Euler–Rayleigh sums for a finite-range well in three dimensions

(a) A particle in three dimensions has H = p² − λv, with ħ = 1, v = 2 − r² for r < 1 and v = 0 beyond. Enclose the coupling λ₁ above which it has a negative level. Also bound the next such coupling λ₂ with the same symmetry.
(b) As in (a), with v = 3 − r² in place of 2 − r².
(c) As in (a), with v = 4 − r² in place of 2 − r².

Bounds are rounded outwards (lower ones down, upper ones up). Gaps and percentages come from the rounded numbers as printed.

(a) The lowest state f is radial. Here ∇²f = f″ + 2f′/r, with weight r². At zero energy f ∝ 1/r outside, so f′(1) = −f(1). The regular solution of −∇²f = λvf is Σ(−λ)ᵏfₖ, with f₀ = 1, and each rⁿ in vfₖ puts rⁿ⁺²/((n + 2)(n + 3)) into fₖ₊₁. With cₖ = fₖ(1) + fₖ′(1), Σ(−λ)ᵏcₖ is entire of order ½ and equals Π(1 − λ/λⱼ). Newton's identities give sₖ = Σλⱼ⁻ᵏ, and sₖ^(−1/k) < λ₁ < sₖ₋₁/sₖ.

Order 1:
  f₁ = r²/3 − r⁴/20
  c₁ = 1 − 1/4 = 3/4
  s₁ = c₁ = 3/4
so λ₁ ≥ 1.333.

Order 2:
  f₂ = r⁴/30 − 13r⁶/1260 + r⁸/1440
  c₂ = 1/6 − 13/180 + 1/160 = 29/288
  s₂ = c₁s₁ − 2c₂ = 9/16 − 29/144 = 13/36
so λ₁ ≥ 1.664 and λ₁ ≤ 2.077.

Order 3:
  f₃ = r⁶/630 − 17r⁸/22680 + 59r¹⁰/554400 − r¹²/224640
  c₃ = 1/90 − 17/2520 + 59/50400 − 1/17280 = 3313/604800
  s₃ = c₁s₂ − c₂s₁ + 3c₃ = 13/48 − 29/384 + 3313/201600 = 667/3150
so λ₁ ≥ 1.6777 and λ₁ ≤ 1.7054.

So 1.6777 ≤ λ₁ ≤ 1.7054, a gap of 1.6% of λ₁ itself. Numerically (uncertified) λ₁ ≈ 1.67883. On the same scale the lower bounds 1.3330, 1.6640 and 1.6777 miss it by 21%, 0.88% and 0.067%, and the upper bounds 2.0770 and 1.7054 by 24% and 1.6%.

Removing the first term from s₂, which works best, gives λ₂ ≥ (13/36 − 1/1.7054²)^(−1/2) ≥ 7.6, against about 13.8 (uncertified).

(b) Order 1:
  f₁ = r²/2 − r⁴/20
  c₁ = 3/2 − 1/4 = 5/4
  s₁ = c₁ = 5/4
so λ₁ ≥ 0.8.

Order 2:
  f₂ = 3r⁴/40 − 13r⁶/840 + r⁸/1440
  c₂ = 3/8 − 13/120 + 1/160 = 131/480
  s₂ = c₁s₁ − 2c₂ = 25/16 − 131/240 = 61/60
so λ₁ ≥ 0.9917 and λ₁ ≤ 1.2296.

Order 3:
  f₃ = 3r⁶/560 − 17r⁸/10080 + 59r¹⁰/369600 − r¹²/224640
  c₃ = 3/80 − 17/1120 + 59/33600 − 1/17280 = 14527/604800
  s₃ = c₁s₂ − c₂s₁ + 3c₃ = 61/48 − 131/384 + 14527/201600 = 6311/6300
so λ₁ ≥ 0.99941 and λ₁ ≤ 1.0149.

Order 4:
  f₄ = r⁸/4480 − r¹⁰/10560 + 343r¹²/24710400 − 4987r¹⁴/6054048000 + r¹⁶/61102080
  c₄ = 9/4480 − 1/960 + 343/1900800 − 4987/403603200 + 1/3594240 = 244451/215255040
  s₄ = c₁s₃ − c₂s₂ + c₃s₁ − 4c₄ = 6311/5040 − 7991/28800 + 14527/483840 − 244451/53813760 = 18922667/18918900
so λ₁ ≥ 0.99995 and λ₁ ≤ 1.001547.

So 0.999950 ≤ λ₁ ≤ 1.001547, a gap of 0.16% of λ₁ itself. Numerically (uncertified) λ₁ ≈ 1.0000000. On the same scale the lower bounds 0.800000, 0.991700, 0.999410 and 0.999950 miss it by 20%, 0.83%, 0.059% and 0.0050%, and the upper bounds 1.229600, 1.014900 and 1.001547 by 23%, 1.5% and 0.15%.

Removing the first term from s₂, which works best, gives λ₂ ≥ (61/60 − 1/1.001547²)^(−1/2) ≥ 7.1, against about 8.46 (uncertified).

(c) Order 1:
  f₁ = 2r²/3 − r⁴/20
  c₁ = 2 − 1/4 = 7/4
  s₁ = c₁ = 7/4
so λ₁ ≥ 0.571.

Order 2:
  f₂ = 2r⁴/15 − 13r⁶/630 + r⁸/1440
  c₂ = 2/3 − 13/90 + 1/160 = 761/1440
  s₂ = c₁s₁ − 2c₂ = 49/16 − 761/720 = 361/180
so λ₁ ≥ 0.7061 and λ₁ ≤ 0.8726.

Order 3:
  f₃ = 4r⁶/315 − 17r⁸/5670 + 59r¹⁰/277200 − r¹²/224640
  c₃ = 4/45 − 17/630 + 59/25200 − 1/17280 = 38821/604800
  s₃ = c₁s₂ − c₂s₁ + 3c₃ = 2527/720 − 5327/5760 + 38821/201600 = 8749/3150
so λ₁ ≥ 0.7114 and λ₁ ≤ 0.72209.

So 0.71140 ≤ λ₁ ≤ 0.72209, a gap of 1.5% of λ₁ itself. Numerically (uncertified) λ₁ ≈ 0.711800. On the same scale the lower bounds 0.57100, 0.70610 and 0.71140 miss it by 20%, 0.80% and 0.056%, and the upper bounds 0.87260 and 0.72209 by 23% and 1.4%.

Removing the first term from s₂, which works best, gives λ₂ ≥ (361/180 − 1/0.72209²)^(−1/2) ≥ 3.3, against about 6.12 (uncertified).